The order of the levels of a spiked oscillator

In the continuum in three dimensions, H = −∇² + V(r) (ħ = 1, mass ½), with V(r) = r² + 100/√r. A level's label starts with its number of radial nodes plus one. In what order do the lowest levels come, and how short a proof does each step have?

Bounds are rounded outwards (lower ones down, upper ones up), and each staircase's heights away from the curve that it bounds, sometimes with an extra margin. Gaps between levels come from the printed numbers.

At a fixed energy ε, the reduced radial function obeys w″ = Qw, with Q = ℓ(ℓ + 1)/r² + (V − ε). By Sturm's theorem its zeros count the sector's levels below ε, and raising Q can only remove zeros. So a staircase above Q can prove that one level is below ε, and a staircase below Q that the next is above. The table lists consecutive levels from a validated integration, with the running number of states, not counting spin. It then gives the uncertified kinetic energy, the gap to the next level, between the middles of their intervals and relative to the lower one's kinetic energy, a separating ε, and the fewest steps found for the two staircases, with at most 60 each and round radii.

level | E between | states | ⟨T⟩ | gap | ε | steps
1s | 67.2566 and 67.2567 | 1 | 0.803 | 20% | – | none found
1p | 67.4138 and 67.4139 | 4 | 0.962 | 32% | 67.6 | 26 + 30
1d | 67.723 and 67.724 | 9 | 1.27 | 36% | 68 | 19 + 20
1f | 68.177 and 68.178 | 16 | 1.71 | 34% | 68.5 | 17 + 13
1g | 68.763 and 68.764 | 25 | 2.27 | 31% | 69.1 | 16 + 9
1h | 69.470 and 69.471 | 36 | 2.92 | 28% | 69.9 | 13 + 8
1i | 70.284 and 70.285 | 49 | 3.64 | 4.5% | – | none found
2s | 70.447 and 70.448 | 50 | 2.41 | 7.0% | – | none found
2p | 70.616 and 70.617 | 53 | 2.59 | – | – | –

Two of these pairs of staircases are written out below. On a step of height ±k², let a be k times its length. Then y = w′/w becomes k(y + k tanh a)/(k + y tanh a) for +k², and k(y − k tan a)/(k + y tan a) for −k². w starts at zero, and the last step adds a zero if it's entered with y < −k. A wall is an infinitely high step, which starts w at zero or ends the count. Each row gives the radius where a step ends, its height (proved in interval arithmetic), a, the new y and the zeros so far. The proof itself uses unrounded a and y.

For 1g < 69.1, Q = 20/r² + 100/√r − 69.1 + r², and a staircase above Q must give at least one zero:
r | height | a | y | zeros
2.05 | wall | – | ∞ | 0
2.55 | 9.71 | 1.558 | 3.405 | 0
2.8 | 3.11 | 0.4409 | 2.298 | 0
3 | 1.06 | 0.2059 | 1.725 | 0
3.2 | −0.14 | 0.07483 | 1.261 | 0
3.4 | −1 | 0.2000 | 0.8429 | 0
3.6 | −1.57 | 0.2506 | 0.4454 | 0
4 | −1.84 | 0.5426 | −0.3109 | 0
4.2 | −1.53 | 0.2474 | −0.6655 | 0
4.4 | −1.03 | 0.2030 | −1.011 | 0
4.6 | −0.36 | 0.1200 | −1.359 | 0
4.8 | 0.46 | 0.1356 | −1.737 | 0
5 | 1.43 | 0.2392 | −2.210 | 0
5.4 | 3.78 | 0.7777 | −3.638 | 0
6.3 | 10.94 | 2.977 | 3.689 | 1
∞ | wall | – | – | 1

For 1h > 69.1, Q = 30/r² + 100/√r − 69.1 + r², and a staircase below Q must give no zeros:
r | height | a | y | zeros
2.75 | 2.73 | 4.544 | 1.653 | 0
3.1 | 0.42 | 0.2268 | 1.146 | 0
3.4 | −0.72 | 0.2546 | 0.6844 | 0
4.3 | −1.29 | 1.022 | −0.5911 | 0
4.5 | −0.77 | 0.1755 | −0.8480 | 0
4.8 | −0.23 | 0.1439 | −1.234 | 0
5.2 | 0.88 | 0.3752 | −1.697 | 0
7.2 | 2.9 | 3.406 | 0.3149 | 0
∞ | 20.58 | – | k ≈ 4.537 | 0

For 1h < 69.9, Q = 30/r² + 100/√r − 69.9 + r², and a staircase above Q must give at least one zero:
r | height | a | y | zeros
2.2 | wall | – | ∞ | 0
2.7 | 8.56 | 1.463 | 3.257 | 0
3 | 2.37 | 0.4618 | 2.050 | 0
3.2 | 0.17 | 0.08246 | 1.479 | 0
3.4 | −0.82 | 0.1811 | 1.011 | 0
3.6 | −1.51 | 0.2458 | 0.5824 | 0
4.1 | −1.91 | 0.6910 | −0.4157 | 0
4.3 | −1.56 | 0.2498 | −0.8025 | 0
4.5 | −1.02 | 0.2020 | −1.206 | 0
4.8 | 0.09 | 0.09000 | −1.844 | 0
5.2 | 2.11 | 0.5810 | −3.227 | 0
6.1 | 8.61 | 2.641 | 3.639 | 1
∞ | wall | – | – | 1

For 1i > 69.9, Q = 42/r² + 100/√r − 69.9 + r², and a staircase below Q must give no zeros:
r | height | a | y | zeros
2.75 | 3.51 | 5.152 | 1.874 | 0
3.1 | 0.87 | 0.3265 | 1.327 | 0
3.4 | −0.48 | 0.2078 | 0.8412 | 0
4.3 | −1.3 | 1.026 | −0.4694 | 0
4.6 | −0.92 | 0.2877 | −0.8808 | 0
4.9 | −0.14 | 0.1122 | −1.256 | 0
5.3 | 1.03 | 0.4060 | −1.654 | 0
∞ | 3.12 | – | k ≈ 1.766 | 0